Certified correlations of a spin-(½, ½, 1) Heisenberg strip with three sites, one square and three pentagons per cell

Each cell n ∈ ℤ has spins aₙ, bₙ and cₙ of lengths ½, ½ and 1 (ħ = 1), and

H = Σₙ [aₙ·cₙ + cₙ·bₙ₊₁ + aₙ·aₙ₊₁ + bₙ·bₙ₊₁ + bₙ·aₙ₊₁].

Bound the mean of O = bₙ·cₙ, averaged over n, in every ground state, and then other correlations.

Bounds are rounded outwards (lower ones down, upper ones up). Widths come from the printed bounds.

The spectrum of O runs from −1 to 0.5. A matrix-product state of bond dimension χ = 48 has energy at most U = −2.2325 per cell. A ground state of H is a trial state for H + tΣₙO, so if that operator's energy is at least L(t), then t⟨O⟩ ≥ L(t) − U.

For t = 0.5, that operator is the sum of the translates of

K = 0.5 a₁·c₁ + 0.5 a₂·c₂ + c₁·b₂ + 0.6 a₁·a₂ + 0.4 a₂·a₃ + b₁·b₂ + 0.3 b₁·a₂ + 0.7 b₂·a₃ + 0.5 b₁·c₁.

The lowest sectors of K begin at −2.323 for total spin ½, −2.368 for 3/2 and −1.802 for 5/2. So ⟨O⟩ ≥ (−2.368 + 2.2325)/0.5 ≥ −0.271.

For t = −1, take

K = 0.25 a₁·c₁ + 0.75 a₂·c₂ + c₁·b₂ + 0.5 a₁·a₂ + 0.5 a₂·a₃ + b₁·b₂ + 0.8 b₁·a₂ + 0.2 b₂·a₃ − 0.05 b₁·c₁ − 0.95 b₂·c₂.

The lowest sectors of K begin at −2.6192 for total spin ½, −2.6187 for 3/2 and −2.293 for 5/2. So ⟨O⟩ ≤ (−2.620 + 2.2325)/(−1) ≤ 0.388.

Averaged over translations, any state's density matrix on the consecutive sites a₁, b₁, c₁, a₂, b₂, c₂, a₃, b₃, c₃ (written a₁…c₃) has equal marginals on its first and last six spins. Minimizing the energy over all such matrices, at round values of t picked with hindsight from the optimization below, gives:

t | L(t) | ⟨O⟩
−2 | −2.929 | ≤ 0.349
−1 | −2.545 | ≤ 0.313
−0.5 | −2.394 | ≤ 0.323
0.2 | −2.2749 | ≥ −0.212
0.5 | −2.254 | ≥ −0.043
1 | −2.312 | ≥ −0.080

With t optimized for each side, and shown rounded, the interval closes as follows. Each row rests on separate certificates, which are not printed. Widths are fractions of the operator's spectral range.

best cluster tried of each length, by L(0) | L(0) | best t (lower, upper) | ⟨O⟩ | width | time
a₁…b₂ | −2.832 | 1.344, −3.3 | −0.489 to 0.486 | 65% | 0.09 s
b₁…a₃ | −2.421 | 0.777, −2.9 | −0.188 to 0.486 | 45% | 0.2 s
a₁…a₃ | −2.324 | 0.667, −0.972 | −0.091 to 0.379 | 31% | 0.2 s
b₁…c₃ | −2.301 | 0.66, −0.61 | −0.031 to 0.351 | 25% | 0.4 s
a₁…c₃ | −2.301 | 0.66, −0.77 | −0.031 to 0.309 | 23% | 0.9 s

Without any U, a₁…c₃ allows −1 to 0.5; with U = −1.432 (χ = 1), −0.829 to 0.5; with U = −1.726 (χ = 2), −0.578 to 0.5; with U = −2.117 (χ = 4), −0.180 to 0.405; with U = −2.219 (χ = 8), −0.051 to 0.325.

The same method bounds other means. The last two columns, from the density matrix that gives L(0) and from the trial state, are uncertified.

operator | spectral range | proved on a₁…c₃ | width | at L(0) | trial state
aₙ·cₙ | 1.5 | −0.985 to −0.703 | 19% | −0.897 | −0.897
aₙ·aₙ₊₁ | 1 | −0.287 to −0.043 | 24% | −0.145 | −0.155
bₙ·aₙ₊₁ | 1 | −0.362 to −0.033 | 33% | −0.216 | −0.128
aₙ·bₙ | 1 | −0.148 to 0.087 | 24% | −0.022 | −0.040
bₙ·cₙ | 1.5 | −0.031 to 0.309 | 23% | 0.146 | 0.172
cₙ·cₙ₊₁ | 3 | −0.890 to −0.250 | 21% | −0.546 | −0.487
aₙ·bₙ₊₁ | 1 | 0.141 to 0.25 | 11% | 0.232 | 0.214
bₙ·cₙ₊₁ | 1.5 | −0.081 to 0.418 | 33% | 0.298 | 0.125
aₙ·cₙ₊₁ | 1.5 | 0.111 to 0.438 | 22% | 0.297 | 0.237

These averages over n have consequences. The spins aₙ and cₙ are entangled for at least some n, as −0.703 < −0.5, the limit for separable states. The signs of ⟨aₙ·bₙ⟩, ⟨bₙ·cₙ⟩ and ⟨bₙ·cₙ₊₁⟩ stay open.